Density-matrix bounds for guanidine (CH₅N₃) as the C–N1 bond stretches, (6e, 6o)

The model geometry is C1, with these bond lengths in Å: C–N1 1.38; C–N2 1.39; C–N3 1.27; N1–H1 1.01; N1–H2 1.01; N2–H3 1.01; N2–H4 1.01; N3–H5 1.01. Angles: N2–C–N1 114°, N3–C–N1 119°, H1–N1–C 116°, H2–N1–C 112°, H3–N2–C 117°, H4–N2–C 116°, H5–N3–C 114°. Dihedrals: N2–C–N1–H1 32°, N3–C–N1–H1 −148°, H2–N1–C–N2 166°, H3–N2–C–N1 22°, H4–N2–C–N1 161°, H5–N3–C–N1 −175°. From there C–N1 is set to r = 1.2, 1.38, 1.7, 2, 2.3, 2.8 and 3.4 Å, the pieces moving rigidly. At each point H is the Coulomb Hamiltonian of 6 electrons in the 6 natural orbitals of a singlet CASSCF/6-31G solution, with 13 inner orbitals kept full. This finite model is defined by its integrals in double precision, and its lower bounds say nothing about the continuum.

Orbitals at 1.38 Å (main atomic weights):
1: σ(C–N1); N1 2p 48%, C 2p 30%
2: σ(N2–H3); N2 2p 49%, H3 1s 36%
3: π(C–N3); N3 2p 65%, C 2p 31%
4: π*(C–N3); C 2p 52%, N3 2p 34%
5: σ*(N2–H3); H3 1s 57%, N2 2p 25%
6: σ*(C–N1); C 2p 31%, N1 2p 29%, C 2s 20%

E(r) is H's lowest singlet eigenvalue, in millihartree (mEh) from −204.025 hartree. The correlation energy will mean its depth below the restricted Hartree–Fock solution of H that is reached from Φ, the closed-shell determinant of these orbitals with most weight in that state. How do the lower bounds hold up along this path, and do MP2 or coupled cluster fall below them?

Energy bounds are rounded outwards (lower ones down, upper ones up), and MP2, CCSD and CCSD(T) energies towards E. The bounds' gaps, and the percentages that follow, come from the printed numbers, and are rounded up where marked ≤.

⟨H⟩ is linear in the one- and two-electron density matrices (the moments), so its minimum under conditions that every state obeys is a lower bound, here certified in interval arithmetic. The minimizing moments are called the optimum. With annihilators a, occupations n = a†a and their total N, ⟨B†B⟩ ≥ 0 for any linear combination B of monomials aa (D), a†a† (Q) or a†a (G). For aaa (T1) or a†aa (T2), the three-electron terms cancel in ⟨B†B + BB†⟩ ≥ 0. The moments are spin-invariant, and obey the sum rules ⟨X(N − 6)⟩ = ⟨XS_z⟩ = 0 for X = 1 or a†a.

Full CI gives the trial state Ψ, which is numerically exact, so the gaps below are the lower bounds' own slack.
r | natural occupations | weight of Φ | correlation energy | E ≤
1.2 Å | 1.99 1.98 1.95 0.05 0.02 0.01 | 0.96 | 52.0 | −10.614
1.38 Å | 1.98 1.98 1.94 0.06 0.02 0.01 | 0.95 | 61.4 | −62.162
1.7 Å | 1.98 1.95 1.93 0.07 0.05 0.02 | 0.93 | 77.9 | −30.052
2 Å | 1.98 1.92 1.88 0.12 0.08 0.02 | 0.90 | 96.7 | 23.315
2.3 Å | 1.98 1.92 1.73 0.27 0.08 0.02 | 0.82 | 126 | 62.904
2.8 Å | 1.98 1.91 1.34 0.66 0.09 0.02 | 0.63 | 199 | 85.720
3.4 Å | 1.98 1.91 1.12 0.88 0.09 0.02 | 0.53 | 256 | 88.318

Lower bounds, with each gap as a share of the correlation energy:
r | DQ | DQG | DQG+T1 | DQG+T1+T2
1.2 Å | −37.1 (51%) | −11.293 (1.3%) | −10.651 (0.071%) | −10.616 (≤ 0.0039%)
1.38 Å | −105.0 (70%) | −63.552 (2.3%) | −62.248 (0.14%) | −62.168 (0.0098%)
1.7 Å | −94.2 (82%) | −32.27 (2.8%) | −30.301 (0.32%) | −30.082 (0.039%)
2 Å | −53.7 (80%) | 20.52 (2.9%) | 22.886 (0.44%) | 23.244 (0.073%)
2.3 Å | −17.0 (63%) | 59.80 (2.5%) | 62.445 (0.36%) | 62.835 (0.055%)
2.8 Å | −0.2 (43%) | 82.90 (1.4%) | 85.437 (0.14%) | 85.699 (0.011%)
3.4 Å | −3.2 (36%) | 85.91 (0.94%) | 88.186 (0.052%) | 88.310 (0.0031%)
mean seconds | 0.07 | 0.1 | 0.3 | 1.6

Next is the DQG optimum, uncertified. An eigenvalue is the least value of a condition's mean square over B with coefficients of norm 1 (– if above −10⁻⁵).
r | DQG gap | largest difference from Ψ's occupations | T1 eigenvalue | T2 eigenvalue | gap closed by T1
1.2 Å | 0.679 | 0.0005 | −0.0013 | −0.0024 | 95%
1.38 Å | 1.390 | 0.0011 | −0.0021 | −0.0037 | 94%
1.7 Å | 2.218 | 0.0025 | −0.0052 | −0.0085 | 89%
2 Å | 2.795 | 0.0040 | −0.0089 | −0.015 | 85%
2.3 Å | 3.104 | 0.0056 | −0.013 | −0.020 | 85%
2.8 Å | 2.82 | 0.0078 | −0.017 | −0.026 | 90%
3.4 Å | 2.408 | 0.0086 | −0.017 | −0.028 | 95%

At 1.38 Å, Ψ has the leading weights |222000⟩ 0.954, |220200⟩ 0.030, |202020⟩ 0.0075 (digits are occupations of that point's natural orbitals, in order). The DQG optimum violates T2, for example on orbitals 1 [σ(C–N1)], 3 [π(C–N3)], 4 [π*(C–N3)] and 6 [σ*(C–N1)]. Take B₁ = a†₆↓a₄↑a₁↑ and B₂ = a†₄↓a₄↑a₃↑ (braces are anticommutators).
rounded mean of | Ψ | DQG
{B₁†, B₁} = n₁↑n₄↑(1−n₆↓) + (1−n₁↑)(1−n₄↑)n₆↓ = n₆↓ + n₁↑n₄↑ − n₁↑n₆↓ − n₄↑n₆↓ | 0.0365 | 0.0355
{B₂†, B₂} = n₃↑n₄↑(1−n₄↓) + (1−n₃↑)(1−n₄↑)n₄↓ | 0.0004 | 0.0001
{B₁†, B₂} = −[n₄↑ + (1−n₄↑)]a†₁↑a†₄↓a₆↓a₃↑ = −a†₁↑a†₄↓a₆↓a₃↑ | 0.0030 | 0.0048
In the last column the cross term's size exceeds the Cauchy–Schwarz limit √(0.0355×0.0001) = 0.0019. For B = B₁ − 5B₂, ⟨B†B + BB†⟩ = 0.0355 + 25×0.0001 − 10×0.0048 = −0.0100, against 0.0165 in Ψ. Alone, this 2×2 block gives E ≥ −63.361, closing 14% of the gap.

That optimum also violates T1, for example on orbitals 1 [σ(C–N1)], 3 [π(C–N3)], 4 [π*(C–N3)] and 6 [σ*(C–N1)]. Take B₁ = a₄↓a₄↑a₁↑ and B₂ = a₆↓a₄↑a₃↑.
rounded mean of | Ψ | DQG
{B₁†, B₁} = n₁↑n₄↑n₄↓ + (1−n₁↑)(1−n₄↑)(1−n₄↓) = 1 − n₁↑ − n₄↑ − n₄↓ + n₁↑n₄↑ + n₁↑n₄↓ + n₄↑n₄↓ | 0.0369 | 0.0358
{B₂†, B₂} = n₃↑n₄↑n₆↓ + (1−n₃↑)(1−n₄↑)(1−n₆↓) | 0.0004 | 0.0000
{B₁†, B₂} = [n₄↑ + (1−n₄↑)]a†₁↑a†₄↓a₆↓a₃↑ = a†₁↑a†₄↓a₆↓a₃↑ | −0.0030 | −0.0048
In the last column B₂ has a mean square of about zero, which by Cauchy–Schwarz leaves no room for such a cross term. For B = B₁ + 5B₂, ⟨B†B + BB†⟩ = 0.0358 + 25×0.0000 − 10×0.0048 = −0.0122, against 0.0169 in Ψ. Alone, this 2×2 block gives E ≥ −63.494, closing 4.2% of the gap.

At 2.3 Å, where the DQG gap is largest in mEh, Ψ has the leading weights |222000⟩ 0.822, |220200⟩ 0.125, |202020⟩ 0.033. The DQG optimum violates T2, for example on orbitals 2 [π(C–N3)], 3 [σ(C–N1)], 4 [σ*(C–N1)] and 5 [π*(C–N3)]. Take B₁ = a†₄↓a₅↓a₅↑ and B₂ = a†₃↑a₅↑a₂↑.
rounded mean of | Ψ | DQG
{B₁†, B₁} = (1−n₄↓)n₅↑n₅↓ + n₄↓(1−n₅↑)(1−n₅↓) = n₄↓ − n₄↓n₅↑ − n₄↓n₅↓ + n₅↑n₅↓ | 0.159 | 0.154
{B₂†, B₂} = n₂↑(1−n₃↑)n₅↑ + (1−n₂↑)n₃↑(1−n₅↑) | 0.004 | −0.001
{B₁†, B₂} = −[n₅↑ + (1−n₅↑)]a†₃↑a†₅↓a₄↓a₂↑ = −a†₃↑a†₅↓a₄↓a₂↑ | 0.024 | 0.030
The last column's −0.001 for B₂ is already impossible, and the cross term makes it worse. For B = B₁ − 4B₂, ⟨B†B + BB†⟩ = 0.154 − 16×0.001 − 8×0.030 = −0.102, against 0.031 in Ψ. Alone, this 2×2 block gives E ≥ 60.27, closing 15% of the gap.

That optimum also violates T1, for example on orbitals 2 [π(C–N3)], 3 [σ(C–N1)], 4 [σ*(C–N1)] and 5 [π*(C–N3)]. Take B₁ = a₅↓a₅↑a₃↑ and B₂ = a₅↑a₄↓a₂↑.
rounded mean of | Ψ | DQG
{B₁†, B₁} = n₃↑n₅↑n₅↓ + (1−n₃↑)(1−n₅↑)(1−n₅↓) = 1 − n₃↑ − n₅↑ − n₅↓ + n₃↑n₅↑ + n₃↑n₅↓ + n₅↑n₅↓ | 0.159 | 0.154
{B₂†, B₂} = n₂↑n₄↓n₅↑ + (1−n₂↑)(1−n₄↓)(1−n₅↑) | 0.004 | −0.001
{B₁†, B₂} = −[n₅↑ + (1−n₅↑)]a†₃↑a†₅↓a₄↓a₂↑ = −a†₃↑a†₅↓a₄↓a₂↑ | 0.024 | 0.030
The last column's −0.001 for B₂ is already impossible, and the cross term makes it worse. For B = B₁ − 4B₂, ⟨B†B + BB†⟩ = 0.154 − 16×0.001 − 8×0.030 = −0.102, against 0.031 in Ψ. Alone, this 2×2 block gives E ≥ 60.21, closing 13% of the gap.

At 3.4 Å, Ψ has the leading weights |222000⟩ 0.529, |220200⟩ 0.415, |202020⟩ 0.021. The DQG optimum violates T1, for example on orbitals 2 [π(C–N3)], 3 [σ(C–N1)], 4 [σ*(C–N1)] and 5 [π*(C–N3)]. Take B₁ = a₄↓a₄↑a₂↑ and B₂ = a₅↓a₄↑a₃↑.
rounded mean of | Ψ | DQG
{B₁†, B₁} = n₂↑n₄↑n₄↓ + (1−n₂↑)(1−n₄↑)(1−n₄↓) = 1 − n₂↑ − n₄↑ − n₄↓ + n₂↑n₄↑ + n₂↑n₄↓ + n₄↑n₄↓ | 0.440 | 0.433
{B₂†, B₂} = n₃↑n₄↑n₅↓ + (1−n₃↑)(1−n₄↑)(1−n₅↓) | 0.007 | 0.002
{B₁†, B₂} = [n₄↑ + (1−n₄↑)]a†₂↑a†₄↓a₅↓a₃↑ = a†₂↑a†₄↓a₅↓a₃↑ | −0.045 | −0.055
In the last column the cross term's size exceeds the Cauchy–Schwarz limit √(0.433×0.002) = 0.029. For B = B₁ + 6B₂, ⟨B†B + BB†⟩ = 0.433 + 36×0.002 − 12×0.055 = −0.155, against 0.152 in Ψ. Alone, this 2×2 block, the better of two tried, gives E ≥ 86.16, closing 10% of the gap.

MP2, CCSD (iterated from the CISD amplitudes) and CCSD(T) are floating-point values for the same H, on the restricted Hartree–Fock solution that Φ relaxes to. A value below a lower bound is marked with the first rung that shows it. A ? means that the printed bounds do not decide. Unmarked values lie above E.
r | HOMO–LUMO gap (hartree) | MP2 | CCSD | CCSD(T)
1.2 Å | 0.76 | 7.3 | −10.588 | −10.608
1.38 Å | 0.73 | −40.2 | −62.123 | −62.156
1.7 Å | 0.71 | −0.4 | −29.987 | −30.059 ?
2 Å | 0.63 | 63.0 | 23.340 | 23.242 < DQG+T1+T2
2.3 Å | 0.48 | 119.1 | 62.767 < DQG+T1+T2 | 62.65 < DQG+T1+T2
2.8 Å | 0.29 | 175.6 | 85.06 < DQG+T1 | 84.93 < DQG+T1
3.4 Å | 0.20 | 176.9 | 87.36 < DQG+T1 | 87.16 < DQG+T1
CCSD(T) is below this H's exact energy at 2 Å, 2.3 Å, 2.8 Å and 3.4 Å, at 3.4 Å by at least 88.310 − 87.16 = 1.15 mEh (0.45% of the correlation energy). CCSD is below this H's exact energy at 2.3 Å, 2.8 Å and 3.4 Å, at 3.4 Å by at least 88.310 − 87.36 = 0.95 mEh (0.37% of the correlation energy).

One point's lower bound and another's upper bound enclose E(3.4 Å) − E(1.38 Å), which the trial energies put at 150.48.
conditions | at least | at most | width over that
DQG | 85.91 − (−62.162) = 148.072 | 88.318 − (−63.552) = 151.87 | 2.5%
DQG+T1 | 88.186 − (−62.162) = 150.348 | 88.318 − (−62.248) = 150.566 | 0.14%
DQG+T1+T2 | 88.310 − (−62.162) = 150.472 | 88.318 − (−62.168) = 150.486 | 0.0093%
DQG proves that 1.38 Å is the lowest of these points in this orbital space, whereas DQ cannot rule out 1.7 Å.